Bounds from the relative motion of a pair: 4 electrons (2 up, 2 down) in a 2D trap at coupling 3/2

In the 2D continuum and in oscillator units, 4 electrons (2 up, 2 down) have H = Σ (pᵢ² + rᵢ²)/2 + Σ 3/(2rᵢⱼ), with six pairs. Bound the lowest energy E.

Final and intermediate bounds are rounded outwards (lower ones down, upper ones up), with their coefficients rounded in the safe direction. Gaps come from the printed bounds.

1. Hall and Post's identity. Σ pᵢ² = ((Σ pᵢ)² + Σ (pᵢ − pⱼ)²)/4, and the same holds for positions. So H is the centre of mass, at 1, plus 1/2 of a sum over pairs of h = −∇² + r²/4 + 3/r. Total spin at least 0 makes at least 3·4·2/8 = 3 of the 6 pairs triplets on average, and those are odd in r. Odd levels lie higher, so that least number is the worst case.

2. The pair. If φu > 0 and Q = r(h − ε)(φu)/φ ≥ 0, then h ≥ ε at that angular momentum, by Barta's inequality. The polynomial u is the series solution of Q = 0, cut off and rounded down.
Even pairs are lowest at ℓ = 0.
ε = 3.07, φ = exp(−0.165r²): Q = −ru″ − (1 − 0.66r²)u′ + (3 − 2.41r + 0.1411r³)u.
Then u = 1 + 3r gives Q ≥ 6.59r − 5.25r² + 0.141r³ + 0.423r⁴ ≥ r(r − 1.926)²(1.7703 + 0.423r), term by term.
ε = 3.293, φ = exp(−0.24r²): Q = −ru″ − (1 − 0.96r²)u′ + (3 − 2.333r + 0.0196r³)u.
Then u = 1 + 3r + 1.66r² gives Q ≥ 0.027r + 0.861r² − 0.6660r³ + 0.0588r⁴ + 0.03253r⁵ ≥ r²(r − 2.1)²(0.195 + 0.03253r), term by term.
Odd pairs are lowest at ℓ = 1.
ε = 3.58, φ = r·exp(−0.225r²): Q = −ru″ − (3 − 0.9r²)u′ + (3 − 1.78r + 0.0475r³)u.
Then u = 1 + r gives Q ≥ 1.22r − 0.88r² + 0.0475r³ + 0.0475r⁴ ≥ r(r − 2.18)²(0.2546 + 0.0475r), term by term.
The first polynomials give E ≥ 1 + (3/2)·3.07 + (3/2)·3.58 = 10.975, and the last E ≥ 1 + (3/2)·3.293 + (3/2)·3.58 ≥ 11.309.

3. A trial state. Fill the unit oscillator's orbitals, labelled by right and left circular quanta: (0,0) (1,0) for both spins. The pair distribution follows from the form factors ⟨a|e^(ik·r)|b⟩, quoted without e^(−x/2), where x = k²/2. Each mode contributes the Laguerre polynomial Lₙ(y) on the diagonal, and the squared modulus (m!/n!)y^(n−m)[Lₘ^(n−m)(y)]² between m < n quanta, with y = x/2. The squared form factors between different orbitals are x/2 for (0,0)(1,0).
The diagonal form factors sum to 4 − x, whose square is 16 − 8x + x².
Exchange removes the sum of all squared moduli, 2 + x²/4 (each spin).
Halving the rest, Σ⟨e^(ik·rᵢⱼ)⟩ = (6 − 4x + x²/4)e^(−x). By Fourier transformation, xʲe^(−x) adds to ⟨rˢ⟩ the Gaussian's value times (−s/2)(1 − s/2)…(j − 1 − s/2).
In Σ⟨1/rᵢⱼ⟩ the powers of x count as 1, 1/2, 3/4 times √(π/2), which gives (6 − 2 + 3/16)·√(π/2) ≤ 5.2483.
No particle can lose a quantum, so the centre of mass is in its ground state, and the relative motion has the oscillator energy 2 + 3 = 5, half of it kinetic.

4. The upper bound. Stretching only the relative coordinates by t gives ⟨H⟩ ≤ 1 + 5/(2t²) + 5t²/2 + 7.8725/t. At t = 1.33, E ≤ 12.755.

Result: 11.309 ≤ E ≤ 12.755. Relative to the trial energy's rise above the free level, 12.755 − 6 = 6.755, the gaps are 26.4% (first polynomial) and 21.4% (last polynomial). The pair's numerical solution, which guided each ε, would raise 11.309 to 11.447 (uncertified).

Second case. 4 electrons (2 up, 2 down) have H = Σ (pᵢ² + rᵢ²)/2 + Σ 5/(2rᵢⱼ), with six pairs.

1. Hall and Post's identity. Σ pᵢ² = ((Σ pᵢ)² + Σ (pᵢ − pⱼ)²)/4, and the same holds for positions. So H is the centre of mass, at 1, plus 1/2 of a sum over pairs of h = −∇² + r²/4 + 5/r. Total spin at least 0 makes at least 3·4·2/8 = 3 of the 6 pairs triplets on average, and those are odd in r.

2. The pair.
Even pairs are lowest at ℓ = 0.
ε = 3.9, φ = exp(−0.115r²): Q = −ru″ − (1 − 0.46r²)u′ + (5 − 3.44r + 0.1971r³)u.
Then u = 1 + 5r gives Q ≥ 21.5r − 14.9r² + 0.197r³ + 0.985r⁴ ≥ r(r − 2.180)²(4.4916 + 0.985r), term by term.
ε = 4.21, φ = exp(−0.205r²): Q = −ru″ − (1 − 0.82r²)u′ + (5 − 3.39r + 0.0819r³)u.
Then u = 1 + 5r + 5.4r² gives Q ≥ 0.01r + 14.1r² − 9.37r³ + 0.409r⁴ + 0.442r⁵ ≥ r²(r − 2.37)²(2.504 + 0.442r), term by term.
ε = 4.322, φ = exp(−0.245r²): Q = −ru″ − (1 − 0.98r²)u′ + (5 − 3.342r + 0.0099r³)u.
Then u = 1 + 5r + 5.41r² + 1.69r³ gives Q ≥ 0.018r + 0.03r² + 0.9832r³ − 0.6299r⁴ + 0.05355r⁵ + 0.01673r⁶ ≥ r³(r − 2.633)²(0.14165 + 0.01673r), term by term.
Odd pairs are lowest at ℓ = 1.
ε = 4.40, φ = r·exp(−0.2r²): Q = −ru″ − (3 − 0.8r²)u′ + (5 − 2.8r + 0.09r³)u.
Then u = 1 + 1.6r gives Q ≥ 0.2 + 5.2r − 3.2r² + 0.09r³ + 0.144r⁴ ≥ r(r − 2.522)²(0.81633 + 0.144r), term by term.
ε = 4.544, φ = r·exp(−0.24r²): Q = −ru″ − (3 − 0.96r²)u′ + (5 − 2.624r + 0.0196r³)u.
Then u = 1 + 1.666r + 0.7132r² gives Q ≥ 0.002 + 0.0004r + 0.79377r² − 0.48250r³ + 0.032653r⁴ + 0.013978r⁵ ≥ r²(r − 2.702)²(0.10819 + 0.013978r), term by term.
The first polynomials give E ≥ 1 + (3/2)·3.9 + (3/2)·4.40 = 13.45, and the last E ≥ 1 + (3/2)·4.322 + (3/2)·4.544 = 14.299.

3. A trial state. As in the last case.

4. The upper bound. Stretching only the relative coordinates by t gives ⟨H⟩ ≤ 1 + 5/(2t²) + 5t²/2 + 13.121/t. At t = 1.49, E ≤ 16.483.

Result: 14.299 ≤ E ≤ 16.483. Relative to the trial energy's rise above the free level, 16.483 − 6 = 10.483, the gaps are 28.9% (first polynomial) and 20.8% (last polynomial). The pair's numerical solution would raise 14.299 to 14.347 (uncertified).

Third case. 4 electrons (2 up, 2 down) have H = Σ (pᵢ² + rᵢ²)/2 + Σ 7/(2rᵢⱼ), with six pairs.

1. Hall and Post's identity. Σ pᵢ² = ((Σ pᵢ)² + Σ (pᵢ − pⱼ)²)/4, and the same holds for positions. So H is the centre of mass, at 1, plus 1/2 of a sum over pairs of h = −∇² + r²/4 + 7/r. Total spin at least 0 makes at least 3·4·2/8 = 3 of the 6 pairs triplets on average, and those are odd in r.

2. The pair.
Even pairs are lowest at ℓ = 0.
ε = 4.8, φ = exp(−0.14r²): Q = −ru″ − (1 − 0.56r²)u′ + (7 − 4.24r + 0.1716r³)u.
Then u = 1 + 7r gives Q ≥ 44.76r − 25.76r² + 0.1716r³ + 1.201r⁴ ≥ r(r − 2.627)²(6.4816 + 1.201r), term by term.
ε = 4.99, φ = exp(−0.18r²): Q = −ru″ − (1 − 0.72r²)u′ + (7 − 4.27r + 0.1204r³)u.
Then u = 1 + 7r + 11r² gives Q ≥ 0.73r + 52.1r² − 31.1r³ + 0.842r⁴ + 1.32r⁵ ≥ r²(r − 2.6)²(7.70 + 1.32r), term by term.
ε = 5.14, φ = exp(−0.225r²): Q = −ru″ − (1 − 0.9r²)u′ + (7 − 4.24r + 0.0475r³)u.
Then u = 1 + 7r + 11r² + 5.9r³ gives Q ≥ 0.76r + 0.52r² + 14.5r³ − 8.76r⁴ + 0.522r⁵ + 0.280r⁶ ≥ r³(r − 2.67)²(2.017 + 0.280r), term by term.
Odd pairs are lowest at ℓ = 1.
ε = 5.11, φ = r·exp(−0.16r²): Q = −ru″ − (3 − 0.64r²)u′ + (7 − 3.83r + 0.1476r³)u.
Then u = 1 + 2.3r gives Q ≥ 0.1 + 12.2r − 7.34r² + 0.147r³ + 0.339r⁴ ≥ r(r − 2.55)²(1.875 + 0.339r), term by term.
ε = 5.32, φ = r·exp(−0.22r²): Q = −ru″ − (3 − 0.88r²)u′ + (7 − 3.56r + 0.0564r³)u.
Then u = 1 + 2.33r + 1.59r² gives Q ≥ 0.01 + 0.03r + 4.885r² − 2.806r³ + 0.1314r⁴ + 0.08967r⁵ ≥ r²(r − 2.78)²(0.6299 + 0.08967r), term by term.
ε = 5.389, φ = r·exp(−0.245r²): Q = −ru″ − (3 − 0.98r²)u′ + (7 − 3.429r + 0.0099r³)u.
Then u = 1 + 2.333r + 1.612r² + 0.3713r³ gives Q ≥ 0.001 + 0.006r + 0.000983r² + 0.24097r³ − 0.15847r⁴ + 0.015958r⁵ + 0.0036758r⁶ ≥ r³(r − 2.611)²(0.035153 + 0.0036758r), term by term.
The first polynomials give E ≥ 1 + (3/2)·4.8 + (3/2)·5.11 = 15.865, and the last E ≥ 1 + (3/2)·5.14 + (3/2)·5.389 ≥ 16.793.

3. A trial state. As in the last case.

4. The upper bound. Stretching only the relative coordinates by t gives ⟨H⟩ ≤ 1 + 5/(2t²) + 5t²/2 + 18.370/t. At t = 1.62, E ≤ 19.854.

Result: 16.793 ≤ E ≤ 19.854. Relative to the trial energy's rise above the free level, 19.854 − 6 = 13.854, the gaps are 28.8% (first polynomial) and 22.1% (last polynomial). The pair's numerical solution would raise 16.793 to 16.912 (uncertified).